Freezing one spin at a time: a lower bound for a wheel with 6 spokes in the Hubbard model

The seven sites have one orbital each, and the 12 bonds are 1–2–…–7, 1–6, 1–7, 2–7, 3–7, 4–7 and 5–7. The Hamiltonian is H = −t Σ hᵢⱼ + U Σ nᵢ↑nᵢ↓, where hᵢⱼ = Σσ (c†ᵢσ cⱼσ + h.c.) hops along a bond. Here t = 1 and U = 8, so energies are in units of t.

We bound E₀, the lowest energy of this finite lattice model with eight electrons, from below using only 7×7 matrices.

Bounds are rounded outwards (lower ones down, upper ones up, after a tiny safety margin that can shift even round values), unless marked “about”. Gaps and percentages come from the printed numbers.

The one-electron levels are −3.646, −1 (twice), 1 (twice), 1.646 and 2, so eight free electrons leave an open shell, with two in the two orbitals at 1. Minimizing the one-body part and the interaction separately gives about −1.29. From above, the best determinant found, with Sᶻ = 1, gives 4.138 and a Lanczos vector of spin 0 over 1225 determinants gives E₀ ≤ 3.250, a correlation energy of 0.888.

Every multiplet has a state with four electrons of each spin. Write H = H↑ + H↓, where H↑ has the up spins' one-body terms and half of the interaction. The down electrons don't move in H↑ (a Falicov–Kimball model), so its minimum is found by freezing them on four sites, raising those by 4, and filling the lowest four levels. H↓ has the same minimum. There are 35 patterns, in 6 symmetry classes, and all were bounded in interval arithmetic in <0.01 s. A bond is cut if just one of its ends holds a frozen electron.

frozen on | equivalent patterns | bonds cut | moving electrons there | energy ≥
{1, 2, 3, 7} | 6 | 5 | 1.11 | 0.9001
{1, 2, 4, 7} | 12 | 7 | 1.17 | 1.0860
{1, 2, 4, 5} | 3 | 8 | 1.24 | 1.5105
{1, 2, 3, 5} | 6 | 8 | 1.17 | 1.6379
{1, 3, 5, 7} | 2 | 9 | 1.11 | 1.7862
{1, 2, 3, 4} | 6 | 6 | 1.13 | 1.8987

With {1, 2, 3, 7} frozen, the filled levels are −2.173, −0.236, 1.051 and 2.258, and the next is 4.236. No pattern cuts fewer than its five bonds. Before rounding, the filled levels add up to the table's first energy, so E₀ ≥ 2×0.9001 = 1.8002. That closes 68% of the distance from −1.29 to the upper bound and leaves 163% of the correlation energy.

Nothing yet makes the frozen and the moving electrons share one density, as the two spins do at Sᶻ = 0 in any multiplet. Adding Σ wᵢ(nᵢ↑ − nᵢ↓) to H↑ and subtracting it from H↓ leaves H unchanged, and keeps the halves mirror images. A moving electron now pays wᵢ and a frozen one −wᵢ. The table gives mean densities per spin and site for the pattern above, each rounded on its own, and tuned values of w, with w₁ = 0.

equivalent sites | frozen | moving | trial state | w
1, 2, 3, 4, 5, 6 | 1/2 | 0.62 | 0.57 | 0
7 | 1 | 0.27 | 0.57 | −0.39

lowest patterns now | bonds cut | filled levels' sum ≥ | Σw over the pattern | energy ≥
{1, 2, 4, 5} | 8 | 1.1720 | 0 | 1.1720
{1, 2, 3, 7} | 5 | 0.7854 | −0.39 | 1.1754
{1, 2, 3, 5} | 8 | 1.2647 | 0 | 1.2647
{1, 2, 4, 7} | 7 | 0.9635 | −0.39 | 1.3535
{1, 2, 3, 4} | 6 | 1.5122 | 0 | 1.5122
{1, 3, 5, 7} | 9 | 1.5585 | −0.39 | 1.9485

So E₀ ≥ 2×1.1720 = 2.3440, and the gap shrinks by 38%, to 102% of the correlation energy. For other U and electron numbers N the same steps give:

U | N | a lowest pattern at w = 0 | bonds cut | E₀ ≥ | with tuned w | E₀ ≤ (determinant)
−4 | 8 | {1, 2, 4, 5} | 8 | −21.533 | −21.267 | −20.000
0.5 | 8 | {1, 2, 4, 7} | 7 | −8.380 | −8.297 | −8.194
2 | 8 | {1, 2, 4, 7} | 7 | −5.858 | −5.633 | −4.933
4 | 8 | {1, 2, 4, 7} | 7 | −2.887 | −2.604 | −1.067
16 | 8 | {1, 2, 3, 7} | 5 | 10.274 | 11.017 | 12.355
8 | 2 | {1} | 3 | −6.837 | −6.559 | −5.993
8 | 4 | {1, 4} | 6 | −8.233 | −7.956 | −6.443
8 | 6 | {1, 3, 5} | 9 | −6.471 | −6.372 | −4.615
8 | 10 | {1, 2, 3, 4, 7} | 4 | 17.600 | 17.902 | 18.355
8 | 12 | {1, 2, 3, 4, 5, 6} | 6 | 35.999 | 36.278 | 36.355